Raising a lower bound a few operators at a time: one C=N bond and two lone pairs of the molecule CN=C(C)F, with one electron removed

The molecule C₃H₆FN (SMILES CN=C(C)F, with its heavy atoms numbered from the left). Bond lengths in Å: N–C3 1.24. We keep 8 electrons in 6 localized RHF/6-31G orbitals, and freeze the other 32. Filled in the mean field: 1 = σ(N–C3), 2 = p(F), 3 = sp(N), 4 = π(N–C3). Empty: 5 = π*(N–C3), 6 = σ*(N–C3).

Let a_p and b_p remove an up and a down electron from orbital p, and E_pq = a_p†a_q + b_p†b_q. Then H = Σ h_pq E_pq + ½ Σ (pq|rs) (E_pq E_rs − δ_qr E_ps) is defined by these rounded integrals, with h_pq = h_qp and (pq|rs) = (qp|rs) = (rs|pq). Any others are set to zero. That can drop small repulsion integrals, apart from their mean field, which we add to h. With that and the rounding, this H is only a model of the active space. Energies are in millihartree.
h11 = −4644, h22 = −3155, h33 = −3706, h44 = −3559, h55 = −3210, h66 = −3127, h13 = −160, h16 = −277, h24 = −36, h25 = 78, h36 = −91, h45 = −267
(11|11) = 834, (11|22) = 297, (11|33) = 534, (11|44) = 573, (11|55) = 561, (11|66) = 746, (22|22) = 875, (22|33) = 243, (22|44) = 278, (22|55) = 324, (22|66) = 309, (33|33) = 735, (33|44) = 487, (33|55) = 468, (33|66) = 534, (44|44) = 511, (44|55) = 506, (44|66) = 552, (55|55) = 536, (55|66) = 566, (66|66) = 726
(13|13) = 36, (14|14) = 71, (15|15) = 28, (16|16) = 164, (25|25) = 27, (34|34) = 36, (35|35) = 33, (36|36) = 33, (45|45) = 155, (46|46) = 31, (56|56) = 44
(11|13) = −8, (11|16) = 47, (11|25) = −38, (11|36) = 37, (11|45) = 32, (22|13) = 11, (22|16) = −35, (22|25) = 108, (22|36) = 11, (22|45) = −55, (33|13) = 42, (33|16) = 122, (33|24) = −20, (33|25) = −32, (33|36) = −8, (33|45) = 150, (44|16) = 36, (44|25) = −34, (44|36) = 16, (44|45) = 44, (55|25) = −30, (55|36) = 19, (66|16) = 39, (66|25) = −36, (66|36) = 28, (66|45) = 24
(13|16) = 20, (13|36) = 16, (13|45) = 19, (14|34) = 20, (14|35) = 24, (14|56) = 50, (15|34) = 13, (15|35) = 9, (15|46) = 29, (16|24) = −17, (16|36) = −17, (16|45) = 122, (24|45) = −23, (34|35) = 33, (34|46) = 9, (34|56) = 11, (35|56) = 15, (36|45) = −19

Here we take one electron away, and keep the same orbitals and geometry.

E₀ is the lowest energy of this finite-basis H for N↑ = 4 up and N↓ = 3 down electrons. Write u_p = a_p†a_p and d_p = b_p†b_p for the occupations. ⟨H⟩ is linear in the moments, the expectation values of normal-ordered products, which make up the reduced density matrices (RDMs). As H is real, we can take the state to be real, so that a product and its adjoint have the same moment. Minimizing ⟨H⟩ over all values of the moments that meet a chosen set of necessary conditions is a semidefinite program, and gives a lower bound (the variational 2-RDM method, or bootstrap).

The N-representability conditions that we impose are:
- Sum rules: ⟨(N↑ − 4)X⟩ = ⟨(N↓ − 3)X⟩ = 0, where X is 1, a_p†a_q or b_p†b_q.
- Box bounds: a product of occupations has a moment between 0 and 1, and any other moment is within ±0.5.
- ⟨A†A⟩ ≥ 0 for each single operator A that is a product of one or two creators or annihilators.
- The square O†O has ⟨O†O⟩ ≥ 0 for every real combination O of the operators in a chosen basis, so that their moment matrix ⟨A†B⟩ is positive semidefinite. It has a block for each way of changing N↑ and N↓: a†a (with b†b and 1), a†b, b†a, aa, ba, bb, a†a†, a†b†, b†b†, a, b, a† and b†. Complete blocks give the P (pair), Q (hole pair) and G (particle–hole) conditions.

This H is small enough to diagonalize, so we do that first. To make a trial state, we take the main kets of the exact lowest state, and optimize and round their amplitudes. This trial state, which we don't normalize, gives an upper bound. In its kets, pq creates the singlet pair a_p†b_q† + a_q†b_p†, pp creates a_p†b_p†, and a lone p creates a_p†.
ψ = 500|11 22 44 3⟩ − 86|22 33 44 1⟩ + 63|11 22 45 3⟩ − 50|11 22 55 3⟩ − 46|11 25 44 3⟩ − 39|11 22 34 5⟩ − 24|22 44 66 3⟩ + 19|16 22 44 3⟩ − 13|11 44 55 3⟩ − 13|16 22 55 3⟩ + 13|22 33 55 1⟩ − 12|16 22 45 3⟩ + 10|14 22 56 3⟩ − 8|11 22 66 3⟩ + 8|25 33 44 1⟩ − 7|11 35 44 2⟩ − 6|22 44 55 3⟩ − 6|22 45 66 3⟩ + 5|11 22 33 6⟩ + 5|11 22 45 6⟩ − 5|13 22 44 6⟩ − 5|22 33 45 1⟩ + 4|11 22 55 6⟩ + 4|22 33 45 6⟩ + 3|11 24 55 3⟩ − 3|16 22 34 5⟩ − 3|16 24 55 3⟩ − 3|22 44 66 1⟩ + 3|22 55 66 3⟩ − 2|16 25 44 3⟩ + 2|25 44 66 3⟩
Its energy is U ≈ −17421.201, and its correlation energy, counted from the determinant of its most occupied natural orbitals, is 46. The orbitals hold 1.96, 1.99, 1.03, 1.92, 0.10 and 0.01 electrons, each rounded separately. By the gap we mean U minus the lower bound, and by a gain or loss a rise or fall of the lower bound. We also solve with complete blocks beforehand, and use that bound and E₀ to judge our progress and decide when to stop.

We start from 109 operators, and add 16 by a quick search that, after each solve, takes the candidate with the highest estimated gain per operator. That gives this basis:
Complete blocks: a, b, a†, b†
Block a†a: 1, u1, a1†a3, a1†a6, u2, a2†a3, a3†a2, u3, a3†a6, a4†a2, u4, a4†a5, a5†a4, u5, a6†a1, u6, d1, b1†b3, b1†b6, d2, b2†b3, b3†b2, d3, b3†b6, b4†b2, d4, b4†b5, b5†b4, d5, b6†b1, d6
Block a†b: a1†b1, a1†b3, a1†b6, a2†b2, a2†b3, a3†b1, a3†b2, a3†b3, a3†b6, a4†b4, a4†b5, a5†b4, a5†b5, a6†b1, a6†b6
Block b†a: b1†a1, b1†a6, b2†a2, b2†a3, b3†a2, b3†a3, b3†a6, b4†a4, b4†a5, b5†a4, b5†a5, b6†a1, b6†a6
Block aa: a6a1, a3a2, a5a4
Block ba: b1a1, b6a1, b2a2, b3a2, b2a3, b3a3, b4a4, b5a4, b4a5, b5a5, b1a6, b3a6, b6a6
Block bb: b6b1, b3b2, b5b4
Block a†a†: a1†a6†, a2†a3†, a4†a5†
Block a†b†: a1†b1†, a1†b3†, a1†b6†, a2†b2†, a2†b3†, a2†b5†, a3†b1†, a3†b2†, a3†b3†, a3†b6†, a4†b4†, a4†b5†, a5†b2†, a5†b4†, a5†b5†, a6†b1†, a6†b6†
Block b†b†: b1†b6†, b2†b3†, b4†b5†
The bound is then −17561.9.

At each step we look for single operators or small groups that would rule out the current minimizer, and shortlist them, mainly by cheap estimates that use ψ. We try each candidate by solving again, and keep the one that raises the bound most per operator. Those that we show or work through are picked afterwards: the winner, and a sample that favours large gains and violations. Choices are made before rounding, and ties or very near ties are broken arbitrarily. Gains, losses and computed bounds follow from the rounded gaps, so a very small gain or loss shows as zero. Moments, matrix entries, weights and other diagnostics are each rounded from unrounded values, so they can disagree in the last digits, or show as zero when small. Numbers are computed in floating point unless they are called proved. Proved bounds are rounded outwards, and the windows between them come from the printed numbers, as do percentages. By the minimizer we mean the optimal moments, taken near their analytic centre if they aren't unique.

The dual solution is a certificate: it writes ⟨H⟩ as the bound plus nonnegative terms, such as weighted squares. A term's slack is its value in ψ, so the slacks add up to the gap and show where the bound, or ψ, falls short. In a tight certificate, an operator's square can therefore have a large weight only if the operator nearly annihilates ψ. A certificate's split into squares isn't unique, so squares that we quote in different places can come from different splits.

Step 1. The gap is 140.7. We try 31 candidates, and show 13.
Slack in each block or other part of the certificate, leaving out any that rounds to zero: box bounds 72, single operators 5, a†a 34, a†b 9, b†a 3, ba 4, a†b† 7, b 5, a† 1, b† 1.
(a) The minimizer has ⟨u1b2†b5⟩ = 0.5 (−0.07 in ψ; coefficient −76 in ⟨H⟩, counting every term with this moment), ⟨u3b2†b5⟩ = −0.5 (−0.07 in ψ; coefficient −64 in ⟨H⟩), ⟨u1⟩ = 0.98, ⟨u3⟩ = 0.96, ⟨d5⟩ = 0.05, ⟨u1u3⟩ = 0.95 and ⟨d2d5⟩ = 0.04. For O = b2†b5 − 0.7 u1 + 0.7 u3,
⟨O†O⟩ = [⟨d5⟩ − ⟨d2d5⟩] + 0.49⟨u1⟩ + 0.49⟨u3⟩ − 1.4⟨u1b2†b5⟩ + 1.4⟨u3b2†b5⟩ − 0.98⟨u1u3⟩ = 0.01 + 0.48 + 0.47 − 0.70 − 0.70 − 0.93 = −1.37, against 0.01 in ψ.
Adding b2†b5 would constrain ⟨d3b2†b5⟩, ⟨u3b2†b5⟩, ⟨u1b2†b5⟩, ⟨d1b2†b5⟩ and ⟨u4b2†b5⟩, whose box-bound terms have slack 4 + 3 + 2 + 2 + 2 = 13. It gains 19.1.
(b) The minimizer has ⟨b3†b6†b5b4⟩ = −0.5 (0.00 in ψ; coefficient 22 in ⟨H⟩), ⟨d3d6⟩ = 0 and ⟨d4d5⟩ = 0. For O = b6b3 + b5b4,
⟨O†O⟩ = ⟨d3d6⟩ + ⟨d4d5⟩ + 2⟨b3†b6†b5b4⟩ = 0.00 + 0.00 − 1.00 = −1.00, against 0.01 in ψ.
Adding b6b3 would constrain ⟨b3†b6†b5b4⟩, whose box-bound term has slack 11. It gains 11.9.
(c) The minimizer has ⟨u1a2†a5⟩ = 0.5 (−0.08 in ψ; coefficient −76 in ⟨H⟩), ⟨u3a2†a5⟩ = −0.5 (−0.08 in ψ; coefficient −64 in ⟨H⟩), ⟨u5⟩ = 0.12 and ⟨u2u5⟩ = 0.10. For O = a2†a5 − 0.7 u1 + 0.7 u3,
⟨O†O⟩ = [⟨u5⟩ − ⟨u2u5⟩] + 0.49⟨u1⟩ + 0.49⟨u3⟩ − 1.4⟨u1a2†a5⟩ + 1.4⟨u3a2†a5⟩ − 0.98⟨u1u3⟩ = 0.02 + 0.48 + 0.47 − 0.70 − 0.70 − 0.93 = −1.36, against 0.01 in ψ.
Adding a2†a5 would constrain ⟨d3a2†a5⟩, ⟨u3a2†a5⟩, ⟨u1a2†a5⟩, ⟨d1a2†a5⟩ and ⟨d4a2†a5⟩, whose box-bound terms have slack 4 + 3 + 2 + 2 + 2 = 13. It gains 15.0.
Gains from other candidates: a1†a5 and a4†a3 → 10.2; b1†b5 and b4†b3 → 9.4; b2†b4 → 12.9; b5†b2 → 16.3; b5†b3 → 3.4; a3a1 → 6.2; a6a3 → 10.4; b6a3 → 2.4; b5b3 → 3.8; a1†a3† → 11.1.
We keep b2†b5, which moves an electron from π*(N–C3) to p(F). Since b2†b5 puts an electron into the nearly full p(F), it nearly annihilates ψ, and its square averages to only 0.0063 there. The new certificate has b2†b5 in the square of b2†b5 + 0.63 d2 + 0.33 d5 − 0.32 + …, with weight 159.

Step 2. The gap is 121.6. We try 30 candidates, and show 9.
(a) The minimizer has ⟨u1a2†a5⟩ = 0.5 (−0.08 in ψ; coefficient −76 in ⟨H⟩), ⟨u3a2†a5⟩ = −0.5 (−0.08 in ψ; coefficient −64 in ⟨H⟩), ⟨u1⟩ = 0.98, ⟨u2⟩ = 0.98, ⟨u3⟩ = 0.96, ⟨u1u3⟩ = 0.95 and ⟨u2u5⟩ = 0.10. For O = u1 − u3 − 0.8 a5†a2,
⟨O†O⟩ = ⟨u1⟩ + ⟨u3⟩ + 0.64[⟨u2⟩ − ⟨u2u5⟩] − 2⟨u1u3⟩ − 1.6⟨u1a2†a5⟩ + 1.6⟨u3a2†a5⟩ = 0.98 + 0.96 + 0.56 − 1.90 − 0.80 − 0.80 = −1.00, against 0.61 in ψ.
Adding a5†a2 would constrain ⟨d3a2†a5⟩, ⟨u3a2†a5⟩, ⟨u1a2†a5⟩, ⟨d1a2†a5⟩ and ⟨d4a2†a5⟩, whose box-bound terms have slack 4 + 3 + 2 + 2 + 2 = 13. It gains 15.2.
(b) The minimizer has ⟨u5⟩ = 0.11. For O = a2†a5 − 0.7 u1 + 0.7 u3,
⟨O†O⟩ = [⟨u5⟩ − ⟨u2u5⟩] + 0.49⟨u1⟩ + 0.49⟨u3⟩ − 1.4⟨u1a2†a5⟩ + 1.4⟨u3a2†a5⟩ − 0.98⟨u1u3⟩ = 0.01 + 0.48 + 0.47 − 0.70 − 0.70 − 0.93 = −1.37, against 0.01 in ψ.
Adding a2†a5 would constrain ⟨d3a2†a5⟩, ⟨u3a2†a5⟩, ⟨u1a2†a5⟩, ⟨d1a2†a5⟩ and ⟨d4a2†a5⟩, whose box-bound terms have slack 4 + 3 + 2 + 2 + 2 = 13. It gains 18.8.
(c) The minimizer has ⟨d3a2†a5⟩ = −0.5 (0.00 in ψ; coefficient −64 in ⟨H⟩), ⟨d3⟩ = 0.24, ⟨u2d3⟩ = 0.22 and ⟨u5d3⟩ = 0.09. For O = a2†b3 − 0.9 a5†b3,
⟨O†O⟩ = [⟨d3⟩ − ⟨u2d3⟩] + 0.81[⟨d3⟩ − ⟨u5d3⟩] + 1.8⟨d3a2†a5⟩ = 0.02 + 0.12 − 0.90 = −0.76, against 0.017 in ψ.
Adding a5†b3 would constrain ⟨d3a2†a5⟩, whose box-bound term has slack 4. It gains 3.6.
Gains from other candidates: a1†a2 and a1†a5 → 2.5; a3†a5 → 3.1; a6a3 → 10.5; b6b3 → 12.1; a1†a3† → 11.3; a2†b1† and a5†b1† → 4.7.
We keep a2†a5, which moves an electron from π*(N–C3) to p(F). Since a2†a5 puts an electron into the nearly full p(F), it nearly annihilates ψ, and its square averages to only 0.0084 there. The new certificate has a2†a5 in the square of a2†a5 + 0.73 d2 + 0.47 b2†b5 − 0.4 a4†a2 + …, with weight 137, and its cross terms with a2†a5 supply 200 of the coefficient 216 of ⟨d2a2†a5⟩ in ⟨H⟩.

In tables, O combines the new operators, and perhaps some already in the basis, so that its square has a negative average at the minimizer.

Step 3. The gap is 102.8. We try 32 candidates, and show 10.
Slack by part: box bounds 44, single operators 5, a†a 32, a†b 8, b†a 3, ba 4, bb 1, a†b† 6.
Terms with most slack, taking at most one from each block: the square of a1†a6 + b1†b6 − 0.94 u2 + 1.79 + … with weight 105 has 16; 22(0.5 + ⟨b3†b6†b5b4⟩) has 11; 22(0.5 + ⟨a1†a3†a5a4⟩) has 11.
The off-diagonal moments that lower the minimizer's energy most, relative to ψ, are ⟨a4†b1†b6a5⟩ = −0.10 (−0.04 in ψ; coefficient 244 in ⟨H⟩), ⟨u2b2†b5⟩ = −0.14 (−0.07 in ψ; coefficient 216 in ⟨H⟩), ⟨b3†b6†b5b4⟩ = −0.5 (0.00 in ψ; coefficient 22 in ⟨H⟩) and ⟨a1†a3†a5a4⟩ = −0.5 (0.00 in ψ; coefficient 22 in ⟨H⟩).
The minimizer has ⟨a1†a3†a5a4⟩ = −0.5 (0.00 in ψ; coefficient 22 in ⟨H⟩), ⟨u3⟩ = 0.96, ⟨u5⟩ = 0.11, ⟨u1u5⟩ = 0.09 and ⟨u3u4⟩ = 0.90. For O = a1†a5 − a4†a3,
⟨O†O⟩ = [⟨u5⟩ − ⟨u1u5⟩] + [⟨u3⟩ − ⟨u3u4⟩] + 2⟨a1†a3†a5a4⟩ = 0.02 + 0.06 − 1.00 = −0.92, against 0.052 in ψ.
Adding a1†a5 and a4†a3 would constrain ⟨a1†a3†a5a4⟩, whose box-bound term has slack 11. They gain 10.3, though neither helps alone.
Other candidates:
add | O | ⟨O†O⟩ | in ψ | gain
a2†a4 | a1†a6 − a2†a4 | −0.19 | 0.019 | 4.2
b3†b5 | b3†b5 + 0.2 b3†b2 | −0.019 | 0.044 | 0.4
a3†b5, a5†b6 | a3†b5 − a5†b6 | −0.28 | 0.005 | 2.0
a6a3 | a6a3 + a5a4 | −0.95 | 0.021 | 10.5
b3b1 | b5b4 + 0.8 b3b1 | −0.68 | 0.010 | 10.9
b6b3 | b6b3 + b5b4 | −1.0 | 0.01 | 12.0
a1†a3† | a1†a3† + a4†a5† | −1.0 | <0.01 | 11.2
b1†b3† | b1†b3† + 0.9 b4†b5† | −0.78 | 0.011 | 12.2
b3†b6† | b4†b5† + 0.6 b3†b6† | −0.18 | 0.35 | 13.7
We keep b3†b6†, which puts a pair into sp(N) and σ*(N–C3). To see why b1†b6† and b3†b6† go together, note that b1†b6†|22 33 44 1⟩ = b3†b6†|11 22 44 3⟩. These kets have amplitudes −86 and 500 in ψ, so they cancel in b1†b6† + 0.17 b3†b6†. Its square averages to 0.0014 in ψ, against 0.028 for b1†b6† alone. The new certificate has b3†b6† in the square of b1†b6† + 0.21 b3†b6† + 0.13 b4†b5†, with weight 412, and its cross terms with b3†b6† supply −171 of the coefficient −320 of ⟨b1†b3⟩ in ⟨H⟩.

Step 4. The gap is 89.1. We try 31 candidates, and show 8.
(a) The minimizer has ⟨a1†a3†a5a4⟩ = −0.5 (0.00 in ψ; coefficient 22 in ⟨H⟩), ⟨u3⟩ = 0.96, ⟨u5⟩ = 0.11, ⟨u1u5⟩ = 0.09 and ⟨u3u4⟩ = 0.90. For O = a1†a5 − a4†a3,
⟨O†O⟩ = [⟨u5⟩ − ⟨u1u5⟩] + [⟨u3⟩ − ⟨u3u4⟩] + 2⟨a1†a3†a5a4⟩ = 0.02 + 0.06 − 1.00 = −0.92, against 0.052 in ψ.
Adding a1†a5 and a4†a3 gains 10.3, though neither helps alone.
(b) The minimizer has ⟨b1†b3†b5b4⟩ = −0.5 (0.00 in ψ; coefficient 22 in ⟨H⟩), ⟨d3⟩ = 0.28 (0.03 in ψ), ⟨d1⟩ = 0.96, ⟨d4⟩ = 0.76, ⟨d5⟩ = 0.05, ⟨d1d3⟩ = 0.24 and ⟨d4d5⟩ = 0. For O = b1†b3† + 0.8 b4†b5†,
⟨O†O⟩ = [1 − ⟨d1⟩ − ⟨d3⟩ + ⟨d1d3⟩] + 0.64[1 − ⟨d4⟩ − ⟨d5⟩ + ⟨d4d5⟩] + 1.6⟨b1†b3†b5b4⟩ = 0.00 + 0.12 − 0.80 = −0.68, against 0.010 in ψ.
Adding b1†b3† gains 12.7.
Gains from other candidates: a6a3 → 10.5; b3b1 → 10.4; b6b3 → 2.5; a1†a3† → 11.2; a3†a6† → 11.0; a1†b4† and a6†b2† → 1.7.
We keep b1†b3†, which puts a pair into σ(N–C3) and sp(N). The new certificate has b1†b3† in the square of b1†b3† + 0.66 b1†b6† + 0.11 b3†b6† + 0.04 b4†b5†, with weight 264, and its cross terms with b1†b3† supply all of the coefficient 22 of ⟨b1†b3†b5b4⟩ in ⟨H⟩.

Step 5. The gap is 76.4. We try 32 candidates, and show 10.
Terms with most slack: the square of u2 − 0.93 a1†a6 − 0.9 b1†b6 − 2.12 + … with weight 85 has 15; 22(0.5 + ⟨a1†a3†a5a4⟩) has 11; 22(0.5 + ⟨a3†a6†a5a4⟩) has 11.
Off the diagonal, the energy is lowered most by ⟨u2b2†b5⟩ = −0.14 (−0.07 in ψ; coefficient 216 in ⟨H⟩), ⟨a1†a3†a5a4⟩ = −0.5 (0.00 in ψ; coefficient 22 in ⟨H⟩), ⟨a3†a6†a5a4⟩ = −0.5 (0.00 in ψ; coefficient 22 in ⟨H⟩) and ⟨a4†b1†b6a5⟩ = −0.08 (−0.04 in ψ; coefficient 244 in ⟨H⟩).
The minimizer has ⟨a3†b6†b5a5⟩ = −0.16 (0.00 in ψ; coefficient 30 in ⟨H⟩), ⟨u3d6⟩ = 0.01 and ⟨u5d5⟩ = 0.03. For O = b6a3 + 0.9 b5a5,
⟨O†O⟩ = ⟨u3d6⟩ + 0.81⟨u5d5⟩ + 1.8⟨a3†b6†b5a5⟩ = 0.01 + 0.02 − 0.29 = −0.26, against 0.016 in ψ.
Adding b6a3 gains 2.9.
Other candidates:
add | O | ⟨O†O⟩ | in ψ | gain
a1†a5, a4†a3 | a1†a5 − a4†a3 | −0.93 | 0.052 | 10.4
a3†a4, a5†a6 | a3†a4 + a5†a6 | −0.95 | 0.011 | 10.5
a3†a5, a4†a6 | a3†a5 − a4†a6 | −1.0 | 0.01 | 10.6
b2†b4 | a1†a6 − 0.9 b2†b4 | −0.40 | 0.018 | 9.4
b1†a3 | b1†a3 − 0.8 b4†a5 + 0.3 b3†a3 | −0.11 | 0.021 | 2.9
a6a3 | a6a3 + a5a4 | −0.95 | 0.021 | 10.6
b3a1 | b5a5 + b6a6 − 0.4 b3a1 + 0.2 b4a4 | −0.028 | 0.025 | 2.3
a1†a3† | a1†a3† + a4†a5† | −1.0 | <0.01 | 11.4
a3†a6† | a3†a6† + a4†a5† | −1.0 | <0.01 | 11.0
We keep a1†a3†, which puts a pair into σ(N–C3) and sp(N). The new certificate has a1†a3† in the square of a1†a6† + 0.27 a1†a3† + 0.12 a4†a5†, with weight 334, and its cross terms with a1†a3† supply all of the coefficient 22 of ⟨a1†a3†a5a4⟩ in ⟨H⟩.

If a square averages to −v at the minimizer, forcing it up to zero should raise the bound by about kv²/2, where k is its stiffness. A new operator often gains more than that, since it allows other squares too. One extra solve gives the stiffness of every square: 1/k = gᵀ(∇²Φ)⁻¹g, where g is the gradient of that average with respect to the independent moments, and Φ = −μ Σ log det is the interior-point solver's barrier, summed over the blocks and scalar inequalities, at the central path's point with μ = gap/200. These estimates can be a poor guide, so we leave them out at steps where box bounds account for much of the gap.

Step 6. The gap is 65.0. We try 30 candidates, and show 6.
add | lowest eigenvector of the enlarged matrix | eigenvalue −v | eigenvector's square in ψ | k | kv²/2 | gain
a3†a5, a4†a6 | 0.7 a4†a6 − 0.7 a3†a5 + … | −0.48 | 0.003 | 1200 | 138 | 10.6
b3†b5 | b3†b5 + 0.2 b3†b2 + 0.05 a2†a3 | −0.017 | 0.034 | 1500 | 0.2 | 0.4
a6†b3 | 0.7 a1†b6 − 0.4 a3†b6 − 0.3 a4†b4 + 0.3 a6†b3 + … | −0.025 | 0.0064 | 3000 | 0.9 | 2.4
a6a3 | 0.7 a6a3 + 0.7 a5a4 + … | −0.47 | 0.010 | 1300 | 144 | 10.6
a3†a6† | 0.7 a4†a5† + 0.7 a3†a6† + … | −0.49 | 0.002 | 1300 | 156 | 11.0
a6†b3† | 0.6 a6†b1† + 0.5 a3†b1† + 0.4 a4†b4† + 0.2 a6†b3† + … | −0.031 | 0.011 | 3200 | 1.5 | 3.5
We keep a3†a6†, which puts a pair into sp(N) and σ*(N–C3).

Step 7. The gap is 54.0. We try 29 candidates, and show 9.
Terms with most slack: the square of u2 − 0.92 a1†a6 − 0.9 b1†b6 − 2.17 + … with weight 85 has 15; the square of a1†b6 + 0.9 a3†b3 + 0.6 a3†b1 − 0.34 a5†b4 + … with weight 117 has 6.
(a) The minimizer has ⟨a3†b6†b5a5⟩ = −0.16 (0.00 in ψ; coefficient 30 in ⟨H⟩), ⟨u3d6⟩ = 0.01 and ⟨u5d5⟩ = 0.03. For O = b6a3 + 0.9 b5a5,
⟨O†O⟩ = ⟨u3d6⟩ + 0.81⟨u5d5⟩ + 1.8⟨a3†b6†b5a5⟩ = 0.01 + 0.02 − 0.29 = −0.26, against 0.016 in ψ.
Adding b6a3 would give the enlarged matrix the lowest eigenvalue −0.15, whose eigenvector's square has stiffness 460, which suggests a gain of 5.2. It gains 2.8.
(b) The minimizer has ⟨a1†b4†b2a6⟩ = 0.25 (0.00 in ψ; coefficient −34 in ⟨H⟩), ⟨d4⟩ = 0.75 (0.97 in ψ), ⟨u6⟩ = 0.02, ⟨u1u6⟩ = 0.01 and ⟨d2d4⟩ = 0.70. For O = a1†a6 − 0.9 b2†b4,
⟨O†O⟩ = [⟨u6⟩ − ⟨u1u6⟩] + 0.81[⟨d4⟩ − ⟨d2d4⟩] − 1.8⟨a1†b4†b2a6⟩ = 0.01 + 0.04 − 0.45 = −0.40, against 0.018 in ψ.
Adding b2†b4 would give eigenvalue −0.32 and stiffness 160, so we expect 8.2. It gains 9.4.
(c) The minimizer has ⟨a3†b4†b1a5⟩ = −0.053 (0.01 in ψ; coefficient 48 in ⟨H⟩), ⟨a3†b4†b3a5⟩ = −0.15 (−0.07 in ψ; coefficient 66 in ⟨H⟩), ⟨u3⟩ = 0.960 (0.994 in ψ), ⟨u5⟩ = 0.11, ⟨u3d1⟩ = 0.94, ⟨u3d3⟩ = 0.26, ⟨u5d4⟩ = 0.04 and ⟨u3b1†b3⟩ = 0.13. For O = b1†a3 − 0.8 b4†a5 + 0.3 b3†a3,
⟨O†O⟩ = [⟨u3⟩ − ⟨u3d1⟩] + 0.64[⟨u5⟩ − ⟨u5d4⟩] + 0.09[⟨u3⟩ − ⟨u3d3⟩] + 1.6⟨a3†b4†b1a5⟩ − 0.6⟨u3b1†b3⟩ + 0.48⟨a3†b4†b3a5⟩ = 0.020 + 0.045 + 0.063 − 0.085 − 0.078 − 0.072 = −0.107, against 0.021 in ψ.
Adding b1†a3 would give eigenvalue −0.074 and stiffness 670, so we expect 1.8. It gains 2.8.
Gains from other candidates: a2†a4 → 4.3; b3†b5 → 0.4; a3†b5 and a5†b6 → 2.3; b4b2 → 1.2; a5†b3† → 0.3; b1†b2† → 0.5.
We keep b2†b4, which moves an electron from π(N–C3) to p(F). The new certificate has b2†b4 in the square of b2†b4 + 0.63 d5 + 0.46 u4 − 1.05 + …, with weight 62.

Step 8. The gap is 44.6. We try 29 candidates, and show 10.
Slack by part: single operators 0.3, a†a 22.1, a†b 8.2, b†a 2.8, ba 3.7, bb 0.2, a†a† 0.2, a†b† 4.9, b†b† 2.2.
(a) The minimizer has ⟨a3†b6†b5a5⟩ = −0.15 (0.00 in ψ; coefficient 30 in ⟨H⟩), ⟨d5⟩ = 0.05, ⟨d6⟩ = 0.01, ⟨u3d5⟩ = 0.05 and ⟨u5d6⟩ = 0.01. For O = a3†b5 − a5†b6,
⟨O†O⟩ = [⟨d5⟩ − ⟨u3d5⟩] + [⟨d6⟩ − ⟨u5d6⟩] + 2⟨a3†b6†b5a5⟩ = 0.00 + 0.00 − 0.30 = −0.30, against 0.005 in ψ.
Adding a3†b5 and a5†b6 would give eigenvalue −0.15 and stiffness 420, so we expect 4.7. They gain 2.2, and separately they gain 0.1 and 0.0.
(b) The minimizer has ⟨b3†b6†b5b4⟩ = −0.070 (0.00 in ψ; coefficient 22 in ⟨H⟩), ⟨d3d6⟩ = 0 and ⟨d4d5⟩ = 0.00. For O = b6b3 + b5b4,
⟨O†O⟩ = ⟨d3d6⟩ + ⟨d4d5⟩ + 2⟨b3†b6†b5b4⟩ = 0.000 + 0.000 − 0.140 = −0.140, against 0.007 in ψ.
Adding b6b3 would give eigenvalue −0.070 and stiffness 180, so we expect 0.4. It gains 2.0.
(c) The minimizer has ⟨u2d4⟩ = 0.86 (0.96 in ψ) and ⟨a2†b4†b5a4⟩ = −0.020 (0.001 in ψ; coefficient −46 in ⟨H⟩). For A = a2†b4†, B = a4†b5† and C = a5†b5†,
⟨A†A⟩ = 1 − ⟨u2⟩ − ⟨d4⟩ + ⟨u2d4⟩ = 0.007
⟨A†B⟩ = ⟨a2†b4†b5a4⟩ = −0.020, ⟨B†B⟩ = 1 − ⟨u4⟩ − ⟨d5⟩ + ⟨u4d5⟩ = 0.035
⟨A†C⟩ = ⟨a2†b4†b5a5⟩ = −0.02, ⟨B†C⟩ = −⟨a4†a5⟩ + ⟨d5a4†a5⟩ = −0.16, ⟨C†C⟩ = 1 − ⟨u5⟩ − ⟨d5⟩ + ⟨u5d5⟩ = 0.87
So O = A + B + 0.2C has ⟨O†O⟩ = −0.035, against 0.0044 in ψ.
Adding a2†b4† would give eigenvalue −0.024 and stiffness 53, so we expect less than 0.1. It gains 1.2.
Gains from other candidates: a2†a4 → 7.4; a3†a5 and b5†b6 → 1.8; b3†b1 → 4.3; b1†a3 → 3.3; b6a3 → 2.5; b1†b2† → 0.5; b1†b5† → 0.6.
We keep a2†a4, which moves an electron from π(N–C3) to p(F).

Step 9. The gap is 37.2. We try 30 candidates, and show 7.
Terms with most slack: the square of a1†b6 + 0.87 a3†b3 + 0.59 a3†b1 + 0.32 a1†b3 + … with weight 133 has 6; the square of a1†a6 + 0.88 b1†b6 − 0.61 u1 + 0.62 + … with weight 320 has 6.
Off the diagonal, the energy is lowered most by ⟨a4†b1†b6a5⟩ = −0.08 (−0.04 in ψ; coefficient 244 in ⟨H⟩), ⟨a1†b4†b5a6⟩ = −0.081 (−0.046 in ψ; coefficient 244 in ⟨H⟩) and ⟨u2b2†b5⟩ = −0.11 (−0.07 in ψ; coefficient 216 in ⟨H⟩).
add | eigenvector | −v | in ψ | k | kv²/2 | gain
a3†a1 | 0.6 b4†b5 + 0.6 a3†a1 − 0.3 a4†a5 + 0.3 b3†b6 + … | −0.027 | 0.0064 | 620 | 0.2 | 1.4
b3†b1 | 0.6 d1 − 0.4 d3 + 0.4 a3†a6 + 0.2 b3†b1 + … | −0.042 | 0.019 | 410 | 0.4 | 4.3
b5†b2 | 0.6 d5 − 0.4 a1†a6 + 0.3 a2†a5 + 0.2 b5†b2 + … | −0.019 | 0.015 | 310 | 0.1 | 1.8
a3†b5, a5†b6 | 0.7 a3†b5 − 0.7 a5†b6 + 0.1 a3†b2 + … | −0.15 | 0.002 | 410 | 4.6 | 2.0
b1†a3 | 0.7 b1†a3 − 0.7 b4†a5 + 0.2 b3†a3 + 0.1 b4†a4 + … | −0.091 | 0.0095 | 690 | 2.9 | 3.4
b6a3 | 0.7 b6a3 + 0.7 b5a5 − 0.1 b5a4 − 0.09 b4a5 + … | −0.14 | 0.004 | 430 | 4.2 | 2.4
a6†b3† | 0.6 a6†b1† + 0.5 a4†b4† + 0.4 a3†b1† + 0.2 a6†b3† + … | −0.036 | 0.011 | 1800 | 1.2 | 3.8
We keep b3†b1, which moves an electron from σ(N–C3) to sp(N). Note that d3|22 33 44 1⟩ = −b3†b1|11 22 44 3⟩. These kets have amplitudes −86 and 500 in ψ, so they cancel in d3 − 0.17 b3†b1. Its square averages to 0.0067 in ψ, against 0.033 for d3 alone.

Step 10. The gap is 32.9. We try 30 candidates, and show 6.
add | eigenvector | −v | in ψ | k | kv²/2 | gain
b6†b3 | 0.8 a1†a6 − 0.3 b6†b3 + 0.3 a4†a5 − 0.3 a3†a6 + … | −0.030 | 0.0022 | 1400 | 0.6 | 3.1
b1†a3 | 0.7 b1†a3 − 0.7 b4†a5 + 0.2 b3†a3 + 0.1 b4†a4 + … | −0.078 | 0.0071 | 650 | 2.0 | 2.1
b2†a5 | 0.7 b4†a5 + 0.6 b2†a5 − 0.2 b6†a6 − 0.2 b2†a2 + … | −0.017 | 0.010 | 13 | <0.1 | 0.0
b6a3 | 0.7 b6a3 + 0.7 b5a5 − 0.1 b5a4 + 0.08 b4a4 + … | −0.13 | 0.004 | 430 | 3.6 | 2.3
b6b3 | 0.7 b6b3 + 0.7 b5b4 − 0.03 b6b1 | −0.16 | 0.003 | 240 | 3.1 | 2.7
b1†b5† | 0.9 b2†b3† − 0.5 b1†b5† | −0.0034 | 0.0021 | 4100 | <0.1 | 0.0
We keep b6†b3, which moves an electron from sp(N) to σ*(N–C3).

Step 11. The gap is 29.84. We try 30 candidates, and show 8.
(a) The minimizer has ⟨a3†b6†b5a5⟩ = −0.15 (0.00 in ψ; coefficient 30 in ⟨H⟩), ⟨b3†b6†b5b4⟩ = −0.16 (0.00 in ψ; coefficient 22 in ⟨H⟩), ⟨u5⟩ = 0.10, ⟨d4⟩ = 0.82, ⟨d6⟩ = 0.01, ⟨u3u5⟩ = 0.07, ⟨d3d4⟩ = 0.07, ⟨d5d6⟩ = 0.00 and ⟨a3†b4†b3a5⟩ = −0.14. For O = b5†b6 + 0.9 a3†a5 + 0.3 b3†b4,
⟨O†O⟩ = [⟨d6⟩ − ⟨d5d6⟩] + 0.81[⟨u5⟩ − ⟨u3u5⟩] + 0.09[⟨d4⟩ − ⟨d3d4⟩] + 1.8⟨a3†b6†b5a5⟩ + 0.6⟨b3†b6†b5b4⟩ + 0.54⟨a3†b4†b3a5⟩ = 0.01 + 0.02 + 0.07 − 0.27 − 0.10 − 0.08 = −0.35, against 0.057 in ψ.
Adding a3†a5, b3†b4 and b5†b6 would give eigenvalue −0.17 and stiffness 320, so we expect 4.6. They gain 2.96, though none of them helps alone.
(b) The minimizer has ⟨u3d6⟩ = 0.01 and ⟨u5d5⟩ = 0.02. For O = b6a3 + b5a5,
⟨O†O⟩ = ⟨u3d6⟩ + ⟨u5d5⟩ + 2⟨a3†b6†b5a5⟩ = 0.01 + 0.02 − 0.30 = −0.27, against 0.018 in ψ.
Adding b6a3 would give eigenvalue −0.14 and stiffness 460, so we expect 4.5. It gains 2.40.
(c) For O = b5†b6 + 0.9 a3†a5,
⟨O†O⟩ = [⟨d6⟩ − ⟨d5d6⟩] + 0.81[⟨u5⟩ − ⟨u3u5⟩] + 1.8⟨a3†b6†b5a5⟩ = 0.01 + 0.02 − 0.27 = −0.24, against 0.010 in ψ.
Adding a3†a5 and b5†b6 would give eigenvalue −0.13 and stiffness 510, so we expect 4.3. They gain 1.89, though neither helps alone.
Gains from other candidates: a3†b5 and a5†b6 → 2.27; a6†b3 → 0.51; b6b3 → 2.20; a6†b3† → 1.57; b1†b5† → 0.16.
We keep b6a3, which takes a pair from sp(N) and σ*(N–C3).

Step 12. The gap is 27.44. We try 30 candidates, and show 11.
Terms with most slack: the square of a1†b6 + 0.95 a3†b3 + 0.65 a3†b1 − 0.47 a6†b6 + … with weight 133 has 5; the square of a1†a6 + 0.51 a4†a5 + 0.51 b1†b6 + 0.86 + … with weight 444 has 3.4.
(a) The minimizer has ⟨b3†b6†b5b4⟩ = −0.15 (0.00 in ψ; coefficient 22 in ⟨H⟩), ⟨d3⟩ = 0.22, ⟨d5⟩ = 0.04, ⟨d3d4⟩ = 0.07 and ⟨d5d6⟩ = 0.00. For O = b6†b5 + 0.7 b4†b3,
⟨O†O⟩ = [⟨d5⟩ − ⟨d5d6⟩] + 0.49[⟨d3⟩ − ⟨d3d4⟩] + 1.4⟨b3†b6†b5b4⟩ = 0.040 + 0.074 − 0.210 = −0.096, against 0.036 in ψ.
Adding b4†b3 and b6†b5 would give eigenvalue −0.085 and stiffness 4.6, so we expect 0.02. They gain 0.81, though neither helps alone.
(b) The minimizer has ⟨d3d6⟩ = 0 and ⟨d4d5⟩ = 0.00. For O = b6b3 + b5b4,
⟨O†O⟩ = ⟨d3d6⟩ + ⟨d4d5⟩ + 2⟨b3†b6†b5b4⟩ = 0.00 + 0.00 − 0.30 = −0.30, against 0.007 in ψ.
Adding b6b3 would give eigenvalue −0.15 and stiffness 220, so we expect 2.5. It gains 2.06.
(c) The minimizer has ⟨a3†b4†b1a5⟩ = −0.069 (0.01 in ψ; coefficient 48 in ⟨H⟩), ⟨u3⟩ = 0.97, ⟨u5⟩ = 0.09, ⟨u3d1⟩ = 0.95, ⟨u3d3⟩ = 0.20, ⟨u5d4⟩ = 0.04, ⟨u3b1†b3⟩ = 0.12 and ⟨a3†b4†b3a5⟩ = −0.12. For O = b1†a3 − 0.9 b4†a5 + 0.3 b3†a3,
⟨O†O⟩ = [⟨u3⟩ − ⟨u3d1⟩] + 0.81[⟨u5⟩ − ⟨u5d4⟩] + 0.09[⟨u3⟩ − ⟨u3d3⟩] + 1.8⟨a3†b4†b1a5⟩ − 0.6⟨u3b1†b3⟩ + 0.54⟨a3†b4†b3a5⟩ = 0.020 + 0.041 + 0.069 − 0.124 − 0.072 − 0.065 = −0.131, against 0.022 in ψ.
Adding b1†a3 would give eigenvalue −0.076 and stiffness 690, so we expect 2.0. It gains 2.01.
Gains from other candidates: a3†a5, b1†b4 and b3†b4 → 2.40; b3†b5 and b4†b6 → 1.86; b5†b2 → 1.31; b2†a4 → 0.08; b3a1 → 0.27; b1†b2† → 0.63; b1†b2†, b3†b4† and b3†b5† → 0.86; b3†b5† → 0.33.
We keep b6b3, which takes a pair from sp(N) and σ*(N–C3). The new certificate has b6b3 in the square of b6b3 + 0.07 b5b4 + …, with weight 149, and its cross terms with b6b3 supply 20 of the coefficient 22 of ⟨b3†b6†b5b4⟩ in ⟨H⟩.

Step 13. The gap is 25.38. We try 29 candidates, and show 11.
(a) The minimizer has ⟨d3⟩ = 0.155 (0.03 in ψ), ⟨d2b1†b3⟩ = 0.127 (0.159 in ψ; coefficient 22 in ⟨H⟩), ⟨d1⟩ = 0.962, ⟨d2⟩ = 0.950, ⟨d1d2⟩ = 0.922, ⟨d2d3⟩ = 0.107 and ⟨b1†b3⟩ = 0.143. For O = b2†b3† − 0.8 b1†b2†,
⟨O†O⟩ = [1 − ⟨d2⟩ − ⟨d3⟩ + ⟨d2d3⟩] + 0.64[1 − ⟨d1⟩ − ⟨d2⟩ + ⟨d1d2⟩] − 1.6[⟨b1†b3⟩ − ⟨d2b1†b3⟩] = 0.0020 + 0.0064 − 0.0256 = −0.0172, against 0.0045 in ψ.
Adding b1†b2† would give eigenvalue −0.011 and stiffness 6000, so we expect 0.36. It gains 0.45.
(b) The minimizer has ⟨d3⟩ = 0.15 (0.03 in ψ). For A = b2†b3† and B = b3†b5†,
⟨A†A⟩ = 1 − ⟨d2⟩ − ⟨d3⟩ + ⟨d2d3⟩ = 0.002
⟨A†B⟩ = ⟨b2†b5⟩ − ⟨d3b2†b5⟩ = −0.101, ⟨B†B⟩ = 1 − ⟨d3⟩ − ⟨d5⟩ + ⟨d3d5⟩ = 0.83
So O = A + 0.1B has ⟨O†O⟩ = −0.010, against 0.0017 in ψ.
Adding b3†b5† would give eigenvalue −0.010 and stiffness 7100, so we expect 0.36. It gains 0.46.
(c) The minimizer has ⟨a3†b4†b1a5⟩ = −0.072 (0.01 in ψ; coefficient 48 in ⟨H⟩), ⟨u3⟩ = 0.98, ⟨u5⟩ = 0.09, ⟨u3d1⟩ = 0.94, ⟨u3d3⟩ = 0.13, ⟨u5d4⟩ = 0.05, ⟨u3b1†b3⟩ = 0.14 and ⟨a3†b4†b3a5⟩ = −0.12. For O = b1†a3 − 0.9 b4†a5 + 0.3 b3†a3,
⟨O†O⟩ = [⟨u3⟩ − ⟨u3d1⟩] + 0.81[⟨u5⟩ − ⟨u5d4⟩] + 0.09[⟨u3⟩ − ⟨u3d3⟩] + 1.8⟨a3†b4†b1a5⟩ − 0.6⟨u3b1†b3⟩ + 0.54⟨a3†b4†b3a5⟩ = 0.040 + 0.032 + 0.077 − 0.130 − 0.084 − 0.065 = −0.130, against 0.022 in ψ.
Adding b1†a3 would give eigenvalue −0.081 and stiffness 680, so we expect 2.2. It gains 2.37.
Gains from other candidates: a3†a5, b1†b4 and b3†b4 → 2.51; b5†b2 → 1.27; b2†a5 → 0.00; b1a3 → 0.50; b4b2 → 0.79; a2†a5† → 0.26; a3†b4†, a5†b1† and a5†b3† → 2.75; b3†b4† → 0.03.
We keep b1†a3, which moves an electron from sp(N) to σ(N–C3) and flips its spin. Note that b1†a3|22 33 44 1⟩ = b3†a3|11 22 44 3⟩. These kets have amplitudes −86 and 500 in ψ, so they cancel in b1†a3 + 0.17 b3†a3. Its square averages to 0.0076 in ψ, against 0.034 for b1†a3 alone. The new certificate has b1†a3 in the square of b1†a3 − 0.82 b6†a6 − 0.57 b3†a6 − 0.35 b1†a6 + 0.25 b3†a3 + …, with weight 48, and its cross terms with b1†a3 supply 34 of the coefficient 74 of ⟨d1a3†a6⟩ in ⟨H⟩.

Step 14. The gap is 23.01. We try 29 candidates, and show 7.
(a) The minimizer has ⟨a1†b4†b5a3⟩ = −0.033 (0.000 in ψ; coefficient 38 in ⟨H⟩), ⟨u1⟩ = 0.986, ⟨d5⟩ = 0.039, ⟨d6⟩ = 0.01, ⟨u1u3⟩ = 0.977, ⟨d1d6⟩ = 0.00, ⟨d4d5⟩ = 0.002, ⟨a1†b1†b6a3⟩ = 0.001 and ⟨b1†b5†b6b4⟩ = −0.018. For O = a3†a1 + 0.8 b4†b5 − 0.5 b1†b6,
⟨O†O⟩ = [⟨u1⟩ − ⟨u1u3⟩] + 0.64[⟨d5⟩ − ⟨d4d5⟩] + 0.25[⟨d6⟩ − ⟨d1d6⟩] + 1.6⟨a1†b4†b5a3⟩ − ⟨a1†b1†b6a3⟩ + 0.8⟨b1†b5†b6b4⟩ = 0.009 + 0.024 + 0.003 − 0.053 − 0.001 − 0.014 = −0.032, against 0.017 in ψ.
Adding a3†a1 would give eigenvalue −0.032 and stiffness 940, so we expect 0.48. It gains 1.36.
(b) The minimizer has ⟨u3a2†a4⟩ = 0.027 (0.016 in ψ; coefficient −40 in ⟨H⟩) and ⟨u3u4⟩ = 0.928 (0.944 in ψ). For A = a2†a3† and B = a3†a4†,
⟨A†A⟩ = 1 − ⟨u2⟩ − ⟨u3⟩ + ⟨u2u3⟩ = 0
⟨A†B⟩ = ⟨a2†a4⟩ − ⟨u3a2†a4⟩ = −0.0042, ⟨B†B⟩ = 1 − ⟨u3⟩ − ⟨u4⟩ + ⟨u3u4⟩ = 0
So O = A + B has ⟨O†O⟩ = −0.0084, against 0.00014 in ψ.
Adding a3†a4† would give eigenvalue −0.0042 and stiffness 6200, so we expect 0.05. It gains 0.10.
Gains from other candidates: a6†a3 → 0.74; b5†b2 → 1.18; a5†b2 → 0.36; a1†b4†, a3†b5† and a6†b5† → 0.50; b1†b2† → 0.46.
We keep a3†a1, which moves an electron from σ(N–C3) to sp(N). The new certificate has a3†a1 in the square of a3†a1 + 0.98 b3†b6 − 0.95 d5 + 1.53 + …, with weight 68.

Steps 15 to 17, showing only what we keep:
step | gap | add | O | ⟨O†O⟩ | in ψ | gain
15 | 21.65 | b5†b2 | a1†a6 − 0.9 a2†a5 − 0.7 a4†a5 − 0.5 d5 − 0.2 b5†b2 | −0.021 | 0.024 | 1.15
16 | 20.50 | a6†b3† | a6†b1† − 0.9 a2†b5† + 0.5 a3†b3† + 0.2 a6†b3† + 0.1 a5†b5† | −0.0076 | 0.0056 | 0.75
17 | 19.75 | a6†b3 | a3†b3 − 0.9 a4†b4 − 0.3 a5†b4 + 0.2 a6†b3 − 0.06 a6†b1 | −0.0059 | 0.0065 | 0.54

Step 18. The gap is 19.21. We try 52 candidates, and show 4.
Slack by part: a†a 8.0, a†b 3.9, b†a 1.7, ba 2.8, bb 0.1, a†a† 0.3, a†b† 1.5, b†b† 0.9.
Off the diagonal, the energy is lowered most by ⟨a4†b1†b6a5⟩ = −0.071 (−0.038 in ψ; coefficient 244 in ⟨H⟩), ⟨a1†b4†b5a6⟩ = −0.078 (−0.046 in ψ; coefficient 244 in ⟨H⟩), ⟨u3b4†b5⟩ = 0.075 (0.094 in ψ; coefficient 300 in ⟨H⟩) and ⟨u2b2†b5⟩ = −0.095 (−0.073 in ψ; coefficient 216 in ⟨H⟩).
Gains from some candidates: a2†b4 → 0.16; b5a2 → 0.02; a1†b4†, a4†b1†, a5†b6† and a6†b5† → 1.95; b1†b2† → 0.32.
A larger group can help where its members can't. So when progress is slow, we may also add many of a block's operators at once, and repeatedly drop those that the certificate needs least. Of the groups along the way that are small enough for one step (never over 14) and keep over 15% of the gain that the pruning starts with, we take the one that gains most per operator. Blocks that are hardly violated or lack fewer than four operators are left out. A dash means that the operators added gain too little to be worth pruning, or that pruning left no such group.
block | lowest eigenvalue if complete | missing operators | gain from all | group left by pruning | its gain | per operator
a†a | −0.036 | 34 | 11.76 | a1†a4, a1†a5, a4†a1, a4†a6, a5†a2, a5†a6, a6†a3, a6†a5, b1†b4, b3†b4, b4†b6, b5†b1, b6†b4, b6†b5 | 6.44 | 0.46
a†b | −0.029 | 20 | 4.65 | a1†b4, a1†b5, a2†b4, a2†b5, a3†b4, a3†b5, a4†b2, a4†b6, a5†b1, a5†b2, a5†b6, a6†b4 | 3.67 | 0.31
b†a | −0.017 | 22 | 1.32 | b2†a4, b2†a5, b6†a3 | 0.42 | 0.14
aa | −0.00014 | 12 | 0.00 | – | – | –
ba | −0.032 | 22 | 3.77 | b4a1, b1a4, b6a5, b5a6 | 1.84 | 0.46
bb | −0.0077 | 11 | 1.03 | – | – | –
a†a† | −0.0088 | 10 | 0.74 | – | – | –
a†b† | −0.029 | 18 | 6.33 | a1†b4†, a3†b4†, a3†b5†, a4†b1†, a4†b3†, a5†b1†, a5†b3†, a5†b6†, a6†b5† | 4.51 | 0.50
b†b† | −0.026 | 10 | 0.54 | – | – | –
We keep a1†b4†, a3†b4†, a3†b5†, a4†b1†, a4†b3†, a5†b1†, a5†b3†, a5†b6† and a6†b5†.

Steps 19 to 22, showing only what we keep:
step | gap | add | O | ⟨O†O⟩ | in ψ | gain
19 | 14.70 | a6†a3 | (no short one found with round coefficients and a sizeable violation) | – | – | 0.55
20 | 14.15 | b4b2 | b5b4 − 0.1 b4b2 | −0.0063 | 0.0022 | 0.49
21 | 13.66 | a5†a2 | (no short one found with round coefficients and a sizeable violation) | – | – | 0.43
22 | 13.23 | a6†b4† | a5†b1† + 0.17 a5†b3† + 0.1 a6†b4† + 0.04 a5†b6† | −0.0011 | 0.0034 | 0.33

Step 23. The gap is 12.90. We try 48 candidates, and show 7.
Terms with most slack: the square of a1†a6 + 0.98 b1†b6 + 0.71 a4†a5 + 0.82 + … with weight 278 has 1.4; the square of b6a6 − 0.92 b1a6 + 0.6 b5a5 − 0.36 b4a5 + … with weight 106 has 0.9; the square of a4†b1† + 0.62 a1†b4† − 0.14 a5†b1† + 0.11 a4†b3† + … with weight 178 has 0.9.
Off the diagonal, the energy is lowered most by ⟨u3b4†b5⟩ = 0.072 (0.094 in ψ; coefficient 300 in ⟨H⟩), ⟨a4†b1†b6a5⟩ = −0.060 (−0.038 in ψ; coefficient 244 in ⟨H⟩) and ⟨a1†b4†b5a6⟩ = −0.065 (−0.046 in ψ; coefficient 244 in ⟨H⟩).
Gains from some candidates: a4†a1 and a5†a6 → 0.09; a2†b5 → 0.21; b2†a6 and b6†a5 → 0.01; b3†a1 → 0.18; a1†a5†, a2†a6† and a4†a6† → 0.19; a2†b1† → 0.24; b2†b4† → 0.06.
We again try pruning whole blocks.
block | lowest eigenvalue if complete | missing operators | gain from all | group left by pruning | its gain | per operator
a†a | −0.032 | 32 | 6.73 | a1†a5, a4†a1, a4†a6, a5†a6, a6†a5, b1†b4, b1†b5, b3†b4, b4†b1, b4†b6, b5†b1, b5†b6, b6†b4, b6†b5 | 3.80 | 0.27
a†b | −0.015 | 20 | 2.50 | a1†b4, a1†b5, a2†b5, a3†b4, a3†b5, a4†b1, a4†b2, a4†b6, a5†b1, a5†b2, a5†b3, a5†b6, a6†b4 | 1.95 | 0.15
b†a | −0.0084 | 22 | 0.45 | – | – | –
aa | −0.0028 | 12 | 0.04 | – | – | –
ba | −0.016 | 22 | 1.68 | b4a1, b1a4, b2a4, b1a5, b2a5, b3a5, b6a5, b4a6, b5a6 | 1.16 | 0.13
bb | −0.0082 | 10 | 0.39 | – | – | –
a†a† | −0.0065 | 10 | 0.73 | a1†a2†, a1†a4†, a1†a5†, a2†a6†, a3†a4†, a3†a5†, a4†a6† | 0.65 | 0.093
a†b† | −0.0076 | 8 | 1.36 | a1†b2†, a1†b5†, a2†b1† | 0.93 | 0.31
b†b† | −0.019 | 10 | 0.56 | – | – | –
We keep a1†b2†, a1†b5† and a2†b1†.

Step 24. The gap is 11.97. We try 48 candidates, and show 7.
Slack by part: a†a 3.9, a†b 1.7, b†a 0.5, ba 2.1, bb 0.3, a†a† 0.1, a†b† 3.0, b†b† 0.4.
Gains from some candidates: b1†b4 and b3†b4 → 0.08; b2a5 → 0.08; b2b1, b5b1 and b6b4 → 0.17; a1†a5†, a2†a6† and a4†a6† → 0.18; a1†a5†, a4†a6† and a5†a6† → 0.12; a2†a5† → 0.19; b1†b2† → 0.13.
We again try pruning whole blocks.
block | lowest eigenvalue if complete | missing operators | gain from all | group left by pruning | its gain | per operator
a†a | −0.031 | 32 | 6.10 | a1†a4, a4†a1, a4†a6, a5†a6, a6†a5, b1†b4, b3†b4, b4†b6, b5†b1, b6†b4, b6†b5 | 2.18 | 0.20
a†b | −0.013 | 20 | 1.96 | a1†b4, a1†b5, a2†b5, a4†b6, a5†b1, a5†b2, a5†b6, a6†b4 | 0.90 | 0.11
b†a | −0.0067 | 22 | 0.34 | – | – | –
aa | −0.0021 | 12 | 0.02 | – | – | –
ba | −0.015 | 22 | 1.82 | b4a1, b1a4, b1a5, b6a5, b4a6, b5a6 | 0.89 | 0.15
bb | −0.0079 | 10 | 0.33 | – | – | –
a†a† | −0.0071 | 10 | 0.53 | a1†a4†, a1†a5†, a2†a6†, a3†a4†, a3†a5†, a4†a6† | 0.43 | 0.072
a†b† | −0.0063 | 5 | 0.43 | – | – | –
b†b† | −0.019 | 10 | 0.53 | b1†b2†, b3†b5† | 0.27 | 0.14
We keep a1†a4, a4†a1, a4†a6, a5†a6, a6†a5, b1†b4, b3†b4, b4†b6, b5†b1, b6†b4 and b6†b5.

At steps 16 and 19 we also tried adding many operators at once and pruning them, but got no better small group. With 44 operators added, the bound is −17430.99 and the gap is 9.79. We stop here to keep the program small.

Gains from completing one block: a†a → 3.92; a†b → 1.51; b†a → 0.27; aa → 0.00; ba → 1.27; bb → 0.21; a†a† → 0.53; a†b† → 0.51; b†b† → 0.28.
Completing every block, which gives all of P, Q and G, would leave a gap of 3.61. Adding the T1 and T2 conditions as well, ⟨O†O + OO†⟩ ≥ 0 for every cubic O, would leave 0.545.

The sum-of-squares certificate for the conditions that we chose, rounded to rational numbers and verified in exact arithmetic, proves E₀ ≥ −17430.99. These are some of its main squares:
weight | operator | slack
755 | a1†a6 + 0.6 b1†b6 − 0.18 u2 + 0.32 + … | 0.7
458 | d2 + 0.74 d5 + 0.7 d3 − 1.54 + … | 0.5
432 | b1†b6 + 0.16 b1†b3 + 0.15 d3 − 0.14 d1 + … | 0.3
232 | b4†b5 + 0.61 a4†a5 + 0.47 d3 + 0.35 d5 + … | 0.5
90 | a5†b1† − 0.38 a2†b3† + 0.33 a1†b5† + 0.32 a3†b4† + … | 0.3
88 | b1†b4 + 0.68 a1†a4 + 0.6 b4†b6 + 0.57 b6†b5 + … | 0.6
Note that d2|11 22 44 3⟩ = |11 22 44 3⟩. So this ket of ψ is annihilated by d2 − 1. Its square averages to 0.006 in ψ, against 1.0 for d2 alone.

With the trial state, we have proved −17430.99 ≤ E₀ ≤ −17421.20, a window of 9.79, or 21% of ψ's correlation energy. Our earlier diagonalization gave E₀ ≈ −17421.70, so the lower bound is off by 9.29 and the upper by 0.50.